When does the finite-range well r(1 − r³)² first bind in the d wave? Pointwise and averaged bounds

Take H = −∇² − g v(r) (ħ = 1, mass ½) in the continuum in three dimensions, with v(r) = r(1 − r³)² for r < 1 and v = 0 beyond. Bound states with ℓ = 2 appear at g = g₁, g₂, …. Write the radial function at zero energy as r²f, and bound g₁ by iterating from f₀ = 1 − 5r²/7. Compare the start 1 − 5r⁴/9, and the case of ℓ = 3.

Bounds are rounded outwards (lower ones down, upper ones up), and Temple's parameter ρ is rounded down. Errors and gaps come from the printed numbers.

Let h = Gf be the bounded solution of −h″ − 6h′/r = v f on r ≤ 1 with h′(1) = −5h(1), which joins on to the radial function 1/r³ outside. G has a positive kernel and eigenvalues 1/gⱼ, so g₁ lies between the extremes of f/Gf for any positive f (Collatz–Wielandt). Put fₙ₊₁ = Gfₙ.

v f₀ = r − 5r³/7 − 2r⁴ + 10r⁶/7 + r⁷ − 5r⁹/7
f₁ = 227/13860 − r³/24 + r⁵/70 + r⁶/33 − 5r⁸/364 − r⁹/126 + 5r¹¹/1232
f₀/f₁ has an interior minimum just above 60.5 at r ≈ 0.20, and has its maximum (2/7)/(27/16016) = 4576/27 ≈ 169.48 at r = 1. Then f₂, f₃ and f₄ are found in the same way, but not written out.

G is symmetric, so aᵢ₊ⱼ = ∫₀¹ r⁶ v fᵢ fⱼ dr depends only on i + j, and each aₖ/aₖ₊₁ is a Rayleigh quotient above g₁.
a₀ = 1/8 − 1/7 − 2/11 + 25/588 + 20/91 + 1/14 − 10/147 − 5/56 + 25/882 = 641/126126 ≈ 0.005082219
a₁ ≈ 0.000053288131, a₀/a₁ ≈ 95.37245
a₂ ≈ 5.8966700×10⁻⁷, a₁/a₂ ≈ 90.36987
a₃ ≈ 6.6217404×10⁻⁹, a₂/a₃ ≈ 89.05015
a₄ ≈ 7.4694199×10⁻¹¹, a₃/a₄ ≈ 88.65133

Temple's inequality needs a number ρ ≤ g₂. Here Tr G = ∫₀¹ r v dr/5 = 1/45 ≈ 0.022222, so g₁ ≤ a₁/a₂ ≤ 90.37 gives g₂ ≥ 1/(1/45 − 1/90.37) ≥ 89.6. Likewise Tr G² = 41/277200 ≈ 0.00014791 gives g₂ ≥ 198. With ρ = 198, g₁ ≥ (ρaₖ₊₁ − aₖ)/(ρaₖ₊₂ − aₖ₊₁) if the numerator is positive, and k = 0 gives about 0.00546883/0.0000634659. The row for fₙ gives the extremes of fₙ₋₁/fₙ, and then Temple's lower and Rayleigh's upper bound from the unrounded moments up to a₂ₙ, each pair with its relative gap.

iterate | least ratio | greatest | gap/g₁ | Temple | Rayleigh | gap/g₁
f₁ | 60.5 | 169.5 | 123% | 86.1 | 90.4 | 4.9%
f₂ | 75.5 | 100.1 | 28% | 88.32 | 88.66 | 0.38%
f₃ | 83.2 | 91.5 | 9.4% | 88.448 | 88.483 | 0.040%
f₄ | 86.5 | 89.38 | 3.3% | 88.4603 | 88.4641 | 0.0043%

A validated node count gives 88.46176 < g₁ < 88.46177, and g₂ ≈ 264.7. Measured from the middle of that interval, the last step divided the least ratio's error by 2.7 and Rayleigh's by 9.1. Knowing g₂ ≥ 264 would raise Temple's bound at f₂ to 88.449, and cut its error from 0.16% to 0.014%.

Starting instead from f₀ = 1 − 5r⁴/9:
v f₀ = r − 2r⁴ − 5r⁵/9 + r⁷ + 10r⁸/9 − 5r¹¹/9
f₁ = 82/4095 − r³/24 + r⁶/33 + 5r⁷/756 − r⁹/126 − r¹⁰/135 + 5r¹³/2106
f₀/f₁ has its minimum 1/(82/4095) = 4095/82 ≈ 49.939 at r = 0, and has its maximum (4/9)/(115/49896) = 22176/115 ≈ 192.83 at r = 1.
v f₁ = 82r/4095 − 2677r⁴/32760 + 24083r⁷/180180 + 5r⁸/756 − 611r¹⁰/5544 − 13r¹¹/630 + 32r¹³/693 + 3509r¹⁴/147420 − r¹⁶/126 − 64r¹⁷/5265 + 5r²⁰/2106
f₂ = 52711/189604800 − 41r³/49140 + 2677r⁶/2162160 − 24083r⁹/22702680 − r¹⁰/22680 + 611r¹²/1130976 + r¹³/11340 − 8r¹⁵/51975 − 3509r¹⁶/49533120 + r¹⁸/52164 + 8r¹⁹/300105 − 5r²²/1250964
f₁/f₂ has its minimum (82/4095)/(52711/189604800) = 49357440/685243 ≈ 72.029 at r = 0, and has its maximum (115/49896)/(2062079/92181612600) = 212459625/2062079 ≈ 103.03 at r = 1.
a₀ = 1/8 − 2/11 − 5/54 + 1/14 + 4/27 + 25/1296 − 5/81 − 50/1539 + 25/1782 = 17573/1896048 ≈ 0.009268225
a₁ ≈ 0.000093347525, a₀/a₁ ≈ 99.28732
a₂ ≈ 1.0210276×10⁻⁶, a₁/a₂ ≈ 91.42508
So a₁/a₂ gives g₁ ≤ 91.5, an error of 3.4% instead of 2.2%, and f₁/f₂ lies between 72.0 and 103.1, a gap of 35% instead of 28%.

For ℓ = 3, the radial function is r³f, −h″ − 8h′/r = v f with h′(1) = −7h(1), and aᵢ₊ⱼ = ∫₀¹ r⁸ v fᵢ fⱼ dr. From f₀ = 1 − 7r²/9:
v f₀ = r − 7r³/9 − 2r⁴ + 14r⁶/9 + r⁷ − 7r⁹/9
f₁ = 157/13860 − r³/30 + 7r⁵/540 + r⁶/39 − 7r⁸/540 − r⁹/144 + 7r¹¹/1782
f₀/f₁ has an interior minimum just above 87 at r ≈ 0.18, and has its maximum (2/9)/(73/117936) = 26208/73 ≈ 359.01 at r = 1. Then f₂ is found in the same way, but not written out.
a₀ = 1/10 − 7/54 − 2/13 + 7/162 + 28/135 + 1/16 − 98/1377 − 7/81 + 49/1620 = 3293/1432080 ≈ 0.002299453
a₁ ≈ 0.000013610216, a₀/a₁ ≈ 168.9505
a₂ ≈ 8.8120807×10⁻⁸, a₁/a₂ ≈ 154.4495
a₃ ≈ 5.8740335×10⁻¹⁰, a₂/a₃ ≈ 150.0175
a₄ ≈ 3.9573765×10⁻¹², a₃/a₄ ≈ 148.4325
Tr G² = 53/917280 ≈ 0.000057780 and g₁ ≤ a₁/a₂ ≤ 154.5 allow ρ = 250. Temple's quotient at f₂ is about (5.87300×10⁻⁸)/(4.01941×10⁻¹⁰), so the moments give 146.1 ≤ g₁ ≤ 148.5, while f₁/f₂ lies between 114 and 182. These gaps are 1.6% and 46% of the node count's g₁ ≈ 147.4.